How low can the lattice energy of rigid-ion Ag₄I₂O be, over all crystal structures?

Ions are modelled as classical hard spheres with central point charges: Ag⁺ of radius 1.15 Å, I⁻ of radius 2.2 Å and O²⁻ of radius 1.4 Å. Two ions that don't overlap have the energy Z_i Z_j/r, with r in Å, so the unit is e²/(4πε₀ Å), about 14.4 eV. The radii only define a model, which needn't reproduce a real compound. Bound E₀, the infimum of the Ewald energy per formula unit over all periodic arrangements with the composition Ag₄I₂O, at any density and with any cell.

Bounds are rounded outwards (lower ones down, upper ones up), and the separate crystals' energies up. Gaps come from the printed bounds, as does the final percentage saved, which is rounded up.

Onsager spreads each charge over its ion's surface. By Newton's theorem no pair energy changes, and the total with the self-energies Z²/(2R) is a nonnegative field energy. So E₀ ≥ −(4/1.15 + 2/2.2 + 4/1.4)/2 ≈ −(3.4783 + 0.9091 + 2.8571)/2 ≥ −3.623. Shells of like sign may overlap, since that only lowers their repulsion. So the cations' shells can grow by δ if the anions' shrink by δ. The best δ solves 4/(1.15 + δ)² = 2/(2.2 − δ)² + 4/(1.4 − δ)², and δ = 0.07 gives E₀ ≥ −(4/1.22 + 2/2.13 + 4/1.33)/2 ≈ −(3.2787 + 0.939 + 3.0075)/2 ≥ −3.613.

The contact distances are Ag–Ag 2.3, Ag–I 3.35, Ag–O 2.55, I–I 4.4, I–O 3.6, O–O 2.8, and the radius ratios are 0.52 and 0.82. Each structure type (or its antitype) below has its free parameters tuned within a range and is shrunk until ions touch. Only the nearest shells are listed.
type | I around Ag | O around Ag | touching, to 0.5% | volume (Å³) | E, at most
K₂NiF₄ (c/a = 3.18) | 2.5 at 3.36–3.38, 2 at 3.63 | 1.5 at 2.55–2.56, 4 at 5.71–5.72 | Ag–I, Ag–O, I–I | 212 | −2.938
spinel | 3 at 3.35, 3 at 5.50 | 1 at 2.56, 3 at 5.30 | Ag–I, Ag–O | 266 | −2.780
The first is I4/mmm with a = 5.112 and c/a = 3.177, I at (0, 0, 0.364), O at (0, 0, 0), Ag at (0, 1/2, 0) and (0, 0, 0.157). Separate crystals, 2 AgI (rock salt type, −0.5216 each) + Ag₂O (fluorite type, −1.9759), give −3.019, which is lower.
The K₂NiF₄ type lies 0.675 above the better smearing bound. No shells overlap in it, so all of that is field energy.

More generally, replace each pair energy by a smooth h_ij(r) that is no larger beyond contact. If the matrix of Fourier transforms ĥ_ij(k) is positive semidefinite, the sum of h over all pairs and self-pairs is a sum of squares over k, so E₀ ≥ −[4h_AgAg(0) + 2h_II(0) + h_OO(0)]/2. A semidefinite program takes h_ij as a Gaussian-smoothed pair energy plus a polynomial in r² times a Gaussian, and interval arithmetic verifies it. Its dual is the relaxed optimum, a set of neighbour shells (uncertified, and counted only above 0.02 neighbours) that no crystal need have. Gaps are relative to the best lattice energy found.
method | I touching Ag | O touching Ag | h_AgAg(0), h_II(0), h_OO(0) | lower bound | gap | seconds (per Gaussian width)
ionic radii | – | – | 0.8696, 0.4545, 2.8571 | −3.623 | 20% | –
shifted radii | – | – | 0.820, 0.469, 3.008 | −3.613 | 20% | –
degree 3 | 5.3 | 3.68 | 0.746, 0.475, 2.728 | −3.331 | 10% | 0.6
degree 7 | 2.5 | 3.39 | 0.727, 0.432, 2.707 | −3.240 | 7.3% | 1.2
degree 15 | 2.39 | 3.34 | 0.7267, 0.4276, 2.6987 | −3.231 | 7.0% | 2.3
degree 23 | 2.39 | 3.34 | 0.727, 0.428, 2.698 | −3.231 | 7.0% | 3.9
So −3.231 ≤ E₀ ≤ −3.019.

nearest shells | relaxed optimum | K₂NiF₄ type
Ag around Ag | 9.65 at 3.20, 15.1 at 4.81 | 6 at 3.61–3.62, 2 at 4.71
I around Ag | 2.39 at 3.35, 6.34 at 5.87 | 2.5 at 3.36–3.38, 2 at 3.63
O around Ag | 3.34 at 2.55, 9.65 at 4.94 | 1.5 at 2.55–2.56, 4 at 5.71–5.72
I around I | 0.54 at 8.44, 15.7 at 9.13 | 1 at 4.42, 4 at 5.11
O around I | 3.65 at 4.37, 2.84 at 5.91 | 4 at 4.24, 1 at 5.91
O around O | 8.79 at 3.44, 9.05 at 4.99 | 4 at 5.11, 4 at 7.23
Without the hard cores between like charges, the gap grows by less than a hundredth of itself.

So forming Ag₄I₂O from the separate crystals above can save at most 7.1% of their lattice energy.